Relaxation rate of a facilitated spin chain

In equilibrium the sites of an infinite chain independently hold 0 or 1, with probabilities 1/4 and 3/4. Site i is redrawn at rate 1 if at least one of the sets {i − 1, i + 1}, {i − 1, i + 3}, {i + 1, i + 2} and {i + 1, i + 3} holds only 1's, and is frozen otherwise. Bound the generator's gap Δ.

All bounds are rounded outwards (lower ones down, upper ones up). The percentage width comes from the printed bounds, as does the percentage after “at least”, which is rounded down.

Minus the generator is H = Σhᵢ, where hᵢ = g(1 − average over site i), and the rate g depends on the context, which is written with a dot for that site. A site with 111 on its right is always mobile, so that string can spread to free any site, and only constants are invariant.

On 2 free sites (in parentheses) between fixed ones, the nonzero blocks of H are
0(00,01,10,11)101 (and 4 more with this spectrum): [[3,−3,0,0], [−1,4,0,−3], [0,0,3,−3], [0,−1,−1,2]]/4, eigenvalues 0, 1/2, 1, 3/2
0(01,11)010 (and 4 more with this spectrum): [[3,−3], [−1,1]]/4, eigenvalues 0, 1
0(01,10,11)011 (and 3 more with this spectrum): [[3,0,−3], [0,3,−3], [−1,−1,2]]/4, eigenvalues 0, 3/4, 5/4
1(00,01,10,11)110 (and 1 more with this spectrum): [[6,−3,−3,0], [−1,4,0,−3], [−1,0,4,−3], [0,−1,−1,2]]/4, eigenvalues 0, 1 (×2), 2

On 3 free sites, the slowest blocks of H are
0(000,001,010,011,100,101,110,111)101: [[3,−3,0,0,0,0,0,0], [−1,4,0,−3,0,0,0,0], [0,0,6,−3,0,0,−3,0], [0,−1,−1,5,0,0,0,−3], [0,0,0,0,3,−3,0,0], [0,0,0,0,−1,4,0,−3], [0,0,−1,0,0,0,4,−3], [0,0,0,−1,0,−1,−1,3]]/4, characteristic polynomial x(2x − 1)(x − 1)²(2x − 3)²(4x² − 10x + 3), eigenvalues 0, (5 − √13)/4, 1/2, 1 (×2), 3/2 (×2), …
0(000,001,010,011,100,101,110,111)110 (and 1 more with this spectrum): [[3,−3,0,0,0,0,0,0], [−1,4,0,−3,0,0,0,0], [0,0,6,−3,0,0,−3,0], [0,−1,−1,5,0,0,0,−3], [0,0,0,0,6,−3,−3,0], [0,0,0,0,−1,4,0,−3], [0,0,−1,0,−1,0,5,−3], [0,0,0,−1,0,−1,−1,3]]/4, characteristic polynomial x(x − 1)(2x − 3)(128x⁵ − 832x⁴ + 2008x³ − 2216x² + 1098x − 189), eigenvalues 0, 0.363, 0.812, 1, 1.18, …

Upper bounds. A test function Σₓe^(ikx)uₓ gives Δ ≤ f/S, its Dirichlet form over its variance, per site. Below, [w] is 1 where the string w occurs and 0 elsewhere. For u = [000000] at k = 0, f sums probability × rate × |change|² over one direction of each move that contributes: 00000(1→0)101 27/262144 × 1/4 × 1; 00000(1→0)11 27/65536 × 1/4 × 1. S is the Fourier sum of the covariances at all distances, and both come from unrounded values. The best few distinct bounds from each length of string, with k the best multiple of π/2 or π/3 for each u:
u | mean | covariance at distance 0, 1, … | k | S | f | Δ ≤
[0] | 1/4 | 3/16 | 0 | 3/16 | 675/4096 | 225/256
[00] | 1/16 | 15/256, 3/256 | 0 | 21/256 | 243/4096 | 81/112
[10] | 3/16 | 39/256, −9/256 | π | 57/256 | 27/128 | 18/19
[000] | 1/64 | 63/4096, 15/4096, 3/4096 | 0 | 99/4096 | 243/16384 | 27/44
[101] | 9/64 | 495/4096, −81/4096, 27/4096 | π | 711/4096 | 2457/16384 | 273/316
[0000] | 1/256 | 255/65536, 63/65536, 15/65536, 3/65536 | 0 | 417/65536 | 135/65536 | 45/139
[00000] | 1/1024 | 0.000976, 0.000243, 0.0000601, 0.0000143, … | 0 | 1695/1048576 | 135/262144 | 36/113
[000000] | 1/4096 | 0.000244, 0.0000610, 0.0000152, 3.76×10⁻⁶, … | 0 | 6813/16777216 | 135/1048576 | 240/757
Optimizing u on 2, 3, 7, 9 sites (2, 4, 64, 256 parameters, 0.2 s) gives Δ ≤ 0.706, 0.538, 0.216, 0.199 at k = 0.

Lower bounds. Let εₘ be the least nonzero level of m consecutive terms with the worst fixed boundary. Terms more than 3 apart commute, so their products are ≥ 0, and ‖h‖ ≤ 1. Squaring the block and adding its translates, as Knabe did, then gives Δ ≥ (mεₘ − 3²)/(m − 3), which no length below makes positive. More flexibly, a semidefinite program makes Σᵢⱼhᵢhⱼ/(m − |i − j|) − γΣhᵢ/m + Y⊗1 − 1⊗Y ≥ 0 on the block, where Y acts on the excited states of m − 1 terms, within each class of strings that they connect. Over all translates Y cancels and only distant products are missing, so H² ≥ γH and Δ ≥ γ.
m | largest matrix | εₘ ≥ | that boundary | unknowns in Y | γ | seconds
4 | 16 | 0.2941 | 0…011 | 284 | 0.149 | 0.1
5 | 32 | 0.2539 | 0…011 | 1244 | 0.160 | 0.6
6 | 64 | 0.2309 | 0…011 | 5202 | 0.163 | 29
7 | 128 | 0.2161 | 0…011 | – | not run | 0.1
8 | 256 | 0.2061 | 0…011 | – | not run | 0.4

What mattered at m = 5. Each version of that inequality is limited by a worst block state (uncertified), whose products at distance 0, 1, … add up to about the best γ, in units of its energy. With Y = 0 it has 12, 24, 26, 10, 28% of its energy on successive terms, whereas Y forces equal shares.
version | % of its energy in the leading contexts | products by distance | γ
Y = 0 | 1·011: 36, 0·110: 27, 0·111: 15, 0·101: 14, the rest: 8 | 1.000, −0.323, −0.321, −0.415, 0.008 | none
no products beyond distance 3 | 0·111: 62, 0·110: 20, 0·101: 13, 1·001: 2, the rest: 3 | 1.000, −0.749, −0.017, −0.078 | 0.155
full | 0·111: 64, 0·110: 20, 0·101: 13, 1·001: 1, the rest: 2 | 1.000, −0.765, −0.015, −0.061, 0.002 | 0.160

So 0.163 ≤ Δ ≤ 0.199, a width of 18% of the upper bound. The level ε₈ exceeds Δ by at least 3.5%.